A quantum Hall bilayer at total filling 2/5 of a Landau level that is 75% n = 1 and 25% n = 0, with softened Coulomb repulsion

Spin-polarized electrons, half in each of two infinite planes, are confined to a Landau level that is 75% n = 1 and 25% n = 0, at total filling ν = 2/5, with no tunnelling. Lengths are in magnetic lengths ℓ, and energies in e²/ℓ. The Coulomb law is softened over a length 2. The pair potential is v(r) = 1/√(r² + 4), with transform v̂(k) = 2π exp(−2k)/k. The level's form factor is F = 1 − (3/8)x, with x = k². Between the layers it is v_o = v(√(r² + d²)), for separations d = 0.2, 0.6 and 2. We bound ε, the least interaction energy per particle less the uniform mean field, in this projected model.

Bounds are rounded outwards: lower ones and their terms down, and upper ones (the trial states' energies) up. Gaps and percentages come from the printed numbers.

A particle has on average aₘ ≥ 0 partners of relative angular momentum m in its own layer, and bₘ ≥ 0 in the other. The guiding centres Rⱼ have three nonnegative structure factors s = ⟨|Σⱼσⱼ exp(ik·Rⱼ)|²⟩/N, averaged over angles. In s₊, σ = 1 and the mean density's peak is removed; in s₋, σ = ±1 by layer; and in sₓ, σ flips the layer. With [f] = ∫s f exp(−x/2) dx, x = k² and Laguerre's Lₘ(x),

aₘ = 2/5 − 2(−1)ᵐ + ([Lₘ]₊ + [Lₘ]₋)/2, bₘ = 2/5 + ([Lₘ]₊ − [Lₘ]₋)/2, [Lₘ]ₓ = (−1)ᵐ(2 − bₘ).

The last relation holds because swapping a pair's labels is, by the statistics, swapping its positions. Likewise aₘ = 0 for even m. With U_± = F²(v̂ ± v̂_o)/(8π), ε = ε₀ + ([U₊]₊ + [U₋]₋)/2, where ε₀ = −½∫(U₊ + U₋) exp(−x/2) dx = −0.17898, rounded down. Since s ≥ 0, any W ≤ U has [W] ≤ [U], and any Y ≥ 0 has [Y] ≥ 0. A certificate is a W whose moment the constraints bound from below. Interval arithmetic proves each inequality for all x > 0.

d = 0.2. No short certificate was found that gains much.

d = 0.6.
W₊ = 0.002172L₀ + 0.0011445L₁ + 0.00078L₂ + 0.00036L₃ + 0.0001155L₄ + 0.000026L₅ + 0.0000015L₆ + 0.000001L₇ = 0.0046005 − 0.0043925x + 0.0028565x²/2 − 0.001147x³/6 + 0.000303x⁴/24 − 0.000056x⁵/120 + 0.0000085x⁶/720 − 0.000001x⁷/5040 ≤ U₊
W₋ = 0.001694L₀ + 0.0011455L₁ + 0.000658L₂ + 0.000327L₃ + 0.0001165L₄ + 0.000027L₅ + 0.0000015L₆ + 0.000001L₇ = 0.0039705 − 0.0040595x + 0.0026515x²/2 − 0.001128x³/6 + 0.000309x⁴/24 − 0.000057x⁵/120 + 0.0000085x⁶/720 − 0.000001x⁷/5040 ≤ U₋
Y = 0.000002L₀ − 0.000001L₁ + 0.000001L₂ + 0.000001L₄ − 0.000001L₅ + 0.000001L₆ − 0.000001L₇ = 0.000002 + 0.000001x − 0.000009x²/2 + 0.000021x³/6 − 0.000024x⁴/24 + 0.000016x⁵/120 − 0.000006x⁶/720 + 0.000001x⁷/5040 ≥ 0

x | 0.5 | 1.2 | 1.6 | 2.7 | 4 | 6.2 | 7.1 | 9.1
U₊ | 0.1101 | 0.0147 | 0.0048 | 2×10⁻⁶ | 0.0011 | 0.0022 | 0.0023 | 0.0020
W₊ | 0.0027 | 0.0011 | 0.0005 | −2×10⁻⁶ | 0.0004 | 0.0017 | 0.0020 | 0.0020
U₋ | 0.0034 | 0.0007 | 0.0003 | 1×10⁻⁷ | 0.0001 | 0.0002 | 0.0003 | 0.0003
W₋ | 0.0022 | 0.0007 | 0.0002 | −0.0004 | −0.0002 | 0.0002 | 0.0002 | −0.0005
Y | 2×10⁻⁶ | 1×10⁻⁶ | 1×10⁻⁶ | 4×10⁻⁶ | 8×10⁻⁶ | 0.00001 | 0.00001 | 0.00003

So [W₊]₊ + [W₋]₋ − [Y]ₓ = 0.004998 − 0.009201ν + 0.00048b₀ + 0.00229a₁ + 0.000123b₂ + 0.000687a₃ + 0.000033b₃ + 0.000053a₅ + 0.000001b₆ + 0.000002a₇ + 0.000001b₇, and ε ≥ −0.17898 + 0.00065 = −0.17833.

d = 2.
W₊ = 0.01125L₀ + 0.00656L₁ + 0.00363L₂ + 0.001815L₃ + 0.00071L₄ + 0.000215L₅ = 0.02418 − 0.02318x + 0.015485x²/2 − 0.006805x³/6 + 0.001785x⁴/24 − 0.000215x⁵/120 ≤ U₊
W₋ = 0.00989L₀ + 0.00635L₁ + 0.00363L₂ + 0.001815L₃ + 0.00071L₄ + 0.000215L₅ = 0.02261 − 0.02297x + 0.015485x²/2 − 0.006805x³/6 + 0.001785x⁴/24 − 0.000215x⁵/120 ≤ U₋

x | 0.5 | 1 | 1.4 | 2 | 2.7 | 4 | 5.7 | 6
U₊ | 0.08833 | 0.01899 | 0.00615 | 0.00086 | 1×10⁻⁶ | 0.00068 | 0.00130 | 0.00134
W₊ | 0.01439 | 0.00768 | 0.00407 | 0.00085 | −0.00059 | −0.00004 | 0.00130 | 0.00131
U₋ | 0.02516 | 0.00744 | 0.00279 | 0.00045 | 7×10⁻⁷ | 0.00046 | 0.00099 | 0.00103
W₋ | 0.01292 | 0.00632 | 0.00279 | −0.00030 | −0.00159 | −0.00077 | 0.00093 | 0.00100

So [W₊]₊ + [W₋]₋ = 0.0257 − 0.04836ν + 0.00136b₀ + 0.01291a₁ + 0.00021b₁ + 0.00363a₃ + 0.00043a₅, and ε ≥ −0.17898 + 0.00317 = −0.17581.

Upper bounds come from Hartree–Fock states. In a coherent one every electron is in the layers' even superposition, and in a staggered one each layer has its own shifted copy of the pattern.

State | d = 0.2 | d = 0.6 | d = 2
coherent uniform occupation | −0.0714 | −0.0706 | −0.0644
coherent stripes | −0.1610 (period 5.2) | −0.1594 (period 5.2) | −0.1465 (period 5.3)
coherent triangular Wigner crystal | −0.1672 | −0.1655 | −0.1518
coherent triangular crystal of 2-particle bubbles | −0.1665 | −0.1648 | −0.1514
coherent triangular crystal of 3-particle bubbles | −0.1610 | −0.1595 | −0.1474
staggered stripes | −0.1608 (period 10.3) | −0.1585 (period 9.9) | −0.1495 (period 6.8)
staggered triangular Wigner crystal | −0.1661 | −0.1660 | −0.1655
staggered square Wigner crystal | −0.1672 | −0.1670 | −0.1654
staggered square crystal of 2-particle bubbles | −0.1654 | −0.1642 | −0.1554

Optimized lower bounds follow, first from the pair constraints up to a given m, and last with one group of them left out.

Constraints | d = 0.2 | d = 0.6 | d = 2 | Time
s ≥ 0 alone | −0.1790 | −0.1790 | −0.1790 | –
m ≤ 1 | −0.1790 | −0.1790 | −0.1790 | 0.09 s
m ≤ 3 | −0.1789 | −0.1785 | −0.1771 | 0.1 s
m ≤ 5 | −0.1789 | −0.1783 | −0.1758 | 0.2 s
m ≤ 7 | −0.1789 | −0.1783 | −0.1756 | 0.2 s
m ≤ 11 | −0.1789 | −0.1783 | −0.1756 | 0.3 s
m ≤ 15 | −0.1789 | −0.1782 | −0.1756 | 0.5 s
m ≤ 19 | −0.1789 | −0.1782 | −0.1755 | 0.7 s
m ≤ 19 without the statistics' zeros | −0.1789 | −0.1782 | −0.1756 | –
m ≤ 18 without aₘ ≥ 0 | −0.1790 | −0.1789 | −0.1789 | –
m ≤ 19 without bₘ ≥ 0 | −0.1790 | −0.1785 | −0.1759 | –
m ≤ 19 without sₓ ≥ 0 | −0.1789 | −0.1782 | −0.1755 | –

With gaps relative to the best trial energy:
At d = 0.2, −0.1789 ≤ ε ≤ −0.1672 (7.0%).
At d = 0.6, −0.1782 ≤ ε ≤ −0.1670 (6.7%).
At d = 2, −0.1755 ≤ ε ≤ −0.1655 (6.0%).

The first amplitudes at the relaxations' optima are uncertified, and 0 means under 0.0005. They're left out for d = 0.2.

m | 0 | 1 | 2 | 3 | 4 | 5 | 6 | 7
pseudopotential Vₘ in a layer | 0.335 | 0.294 | 0.262 | 0.237 | 0.217 | 0.200 | 0.187 | 0.175
d = 0.6, Vₘ across | 0.327 | 0.288 | 0.258 | 0.234 | 0.214 | 0.198 | 0.185 | 0.174
d = 0.6, aₘ | 0 | 0 | 0 | 0 | 0 | 0.31 | 0 | 3.10
d = 0.6, bₘ | 0 | 0.26 | 0 | 0.36 | 3.36 | 0.29 | 0 | 0
d = 2, Vₘ across | 0.273 | 0.247 | 0.227 | 0.209 | 0.195 | 0.183 | 0.173 | 0.164
d = 2, aₘ | 0 | 0 | 0 | 0 | 0 | 0 | 0 | 1.47
d = 2, bₘ | 0 | 0 | 0.06 | 3.18 | 0.17 | 0 | 0 | 0